Bounds on the strength of the ¹A₁ → ¹B₁ line of NF₂⁺

NF₂⁺ lies in the yz plane, with z pointing from N along the bisector of its two equal bonds. It has N–F = 1.24 Å and ∠FNF = 108°. Ĥ is the Coulomb Hamiltonian of 16 electrons (8 more are frozen) in 11 orbitals: 2b₂² 4a₁² 3b₂² 5a₁² 1b₁² 4b₂² 1a₂² 6a₁² of Hartree–Fock (RHF) in cc-pVDZ, and the 3 virtual combinations closest to the STO-3G space. Its rounded integrals define a finite-basis problem, not the continuum one. Energies are in mEh, with totals counted from E(RHF) = −252.739 Eh. The Fock levels are 2b₂ −2107 (84% on F), 4a₁ −1487 (66% on F), 3b₂ −1270 (77% on F), 5a₁ −1251 (70% on F), 1b₁ −1204 (75% on F), 4b₂ −1083 (100% on F), 1a₂ −1077 (100% on F), 6a₁ −987 (52% on N), 2b₁ −342 (75% on N), 7a₁ 86 (53% on N) and 5b₂ 89 (61% on N). Percentages are uncertified weights of orbitals on sets of like atoms and, below, of vectors in excitations i → a of the RHF determinant (only the largest are listed). The active orbitals are then relaxed to minimize the mean energy of the two states below (CASSCF), and keep their names.

ψ₀ is the lowest of 2351 ¹A₁ states and ψ₁ the lowest of 2224 ¹B₁ states (in C₂v), ω above it. Bound T = |⟨ψ₁|Σx|ψ₀⟩|, with the sum over electrons, in bohr, and this component's oscillator strength f = ⅔ωT² (ω in Eh), given sharp floors under the next level of each symmetry. The trial pairs φ₀, φ₁ start from the determinant with RHF's occupations and its best combination of single excitations (rank 0/1), and are improved by the Ritz method in their Krylov spaces. Bounds are rounded outwards. Widths are taken from the printed bounds; other table entries, intermediate steps and diagnostics use unrounded values.

As an exception, the bounds on f come from the printed ones on T and ω. The sines s₀ and s₁ and the margin e are rounded up, and the percentage after “at least” down.

ψ₁ is 91% 6a₁ → 2b₁. The second levels, rounded down and proved by untimed Cholesky factorizations, are β = 225 for ¹A₁ (86% 6a₁² → 2b₁²) and 233 for ¹B₁ (80% 5a₁ → 2b₁). Filling the highest eigenvalues of x in these orbitals, 0.69, 0.57, 0.18, 0, 0, 0, 0 and 0, with 16 electrons gives ‖Σx‖ ≤ 2.9.

A trial state with mean energy E and spread σ is within an angle tan θ ≤ σ/(β − E) of its target; call the resulting sines s₀ and s₁. Let t = |⟨φ₁|Σx|φ₀⟩|, and let Δ_j = √(‖Σx φ_j‖² − t²) be the size of whatever else the operator makes of φ_j. Splitting each ψ along and across its φ, Cauchy–Schwarz puts T within e = s₁Δ₀ + s₀Δ₁ + s₀s₁‖Σx‖ of t cos θ₀ cos θ₁.

At Krylov 12, tan θ₀ ≤ 6.271/(225 + 143.80) and tan θ₁ ≤ 17.44/(233 − 26.45), so s₀ = 0.0171 and s₁ = 0.0842. There t = 0.2646, Δ₀ = 0.785 (82% 4a₁ → 2b₁ and 4.3% 5a₁ → 2b₁) and Δ₁ = 0.725 (46% 4a₁ 6a₁ → 2b₁² and 28% 6a₁² → 2b₁²). So e = 0.0842×0.785 + 0.0171×0.725 + 0.0171×0.0842×2.9 ≈ 0.083, and T lies between 0.9963×0.2646 − e and 0.2646 + e, in [0.18, 0.35]. Temple's corrections σ²/(β − E) are 0.107 and 1.47, which put ω in [168.7, 170.4] about E₁ − E₀ = 170.25.
trial pair | dimensions | ms | t | Δ₀ | Δ₁ | s₀ | s₁ | T | ω | f
rank 0/1 | 1/5 | 0.5 | 0.3788 | 0.811 | 0.770 | 0.924 | 0.992 | [0, 4.6] | [−3776, 1431] | ≤ 21
Krylov 2 | 2/2 | 23 | 0.3534 | 0.787 | 0.746 | 0.593 | 0.792 | [0, 2.8] | [−133, 349] | ≤ 1.9
Krylov 4 | 4/4 | 47 | 0.3199 | 0.774 | 0.731 | 0.314 | 0.424 | [0, 1.3] | [125, 209] | [0, 0.24]
Krylov 6 | 6/6 | 73 | 0.2924 | 0.772 | 0.726 | 0.184 | 0.283 | [0, 0.80] | [153, 184] | [0, 0.079]
Krylov 8 | 8/8 | 99 | 0.2721 | 0.778 | 0.724 | 0.113 | 0.209 | [0, 0.59] | [161, 176] | [0, 0.041]
Krylov 12 | 12/12 | 150 | 0.2646 | 0.785 | 0.725 | 0.0171 | 0.0842 | [0.18, 0.35] | [168.7, 170.4] | [0.003, 0.014]
Krylov 16 | 16/16 | 200 | 0.2656 | 0.785 | 0.725 | 0.00378 | 0.0250 | [0.242, 0.289] | [169.93, 170.08] | [0.0066, 0.0095]
Krylov 24 | 24/24 | 300 | 0.2640 | 0.785 | 0.726 | 0.000187 | 0.00128 | [0.2628, 0.2652] | [170.049, 170.051] | [0.00782, 0.00798]

At Krylov 24, 88% of e comes from the upper state's angle alone; the upper state is 207 below its β, and the lower one 369. T's interval, of first order in the errors, is 0.91% of its middle wide, while ω's, of second order, is 0.0012%. This space has no diffuse or outer correlating orbitals, so the real line can lie far from the model's. The starting pair gives f = 0.0154, at least 92% too high.

Varying ∠FNF, with new orbitals, Krylov 24 gives:
∠FNF | upper state | s₀ | s₁ | T | ω
90° | 90% 6a₁ → 2b₁ | 0.000140 | 0.00190 | [0.2510, 0.2543] | [201.406, 201.408]
108° | 91% 6a₁ → 2b₁ | 0.000187 | 0.00128 | [0.2628, 0.2652] | [170.049, 170.051]
120° | 91% 6a₁ → 2b₁ | 0.000405 | 0.000972 | [0.2708, 0.2730] | [146.283, 146.284]
140° | 91% 6a₁ → 2b₁ | 0.00276 | 0.000616 | [0.2696, 0.2748] | [98.459, 98.461]
160° | 90% 6a₁ → 2b₁ | 0.0328 | 0.00116 | [0.208, 0.260] | [40.76, 40.90]

So T rises at each step up to 120°. The energy ω falls at each step from 90° to 160°.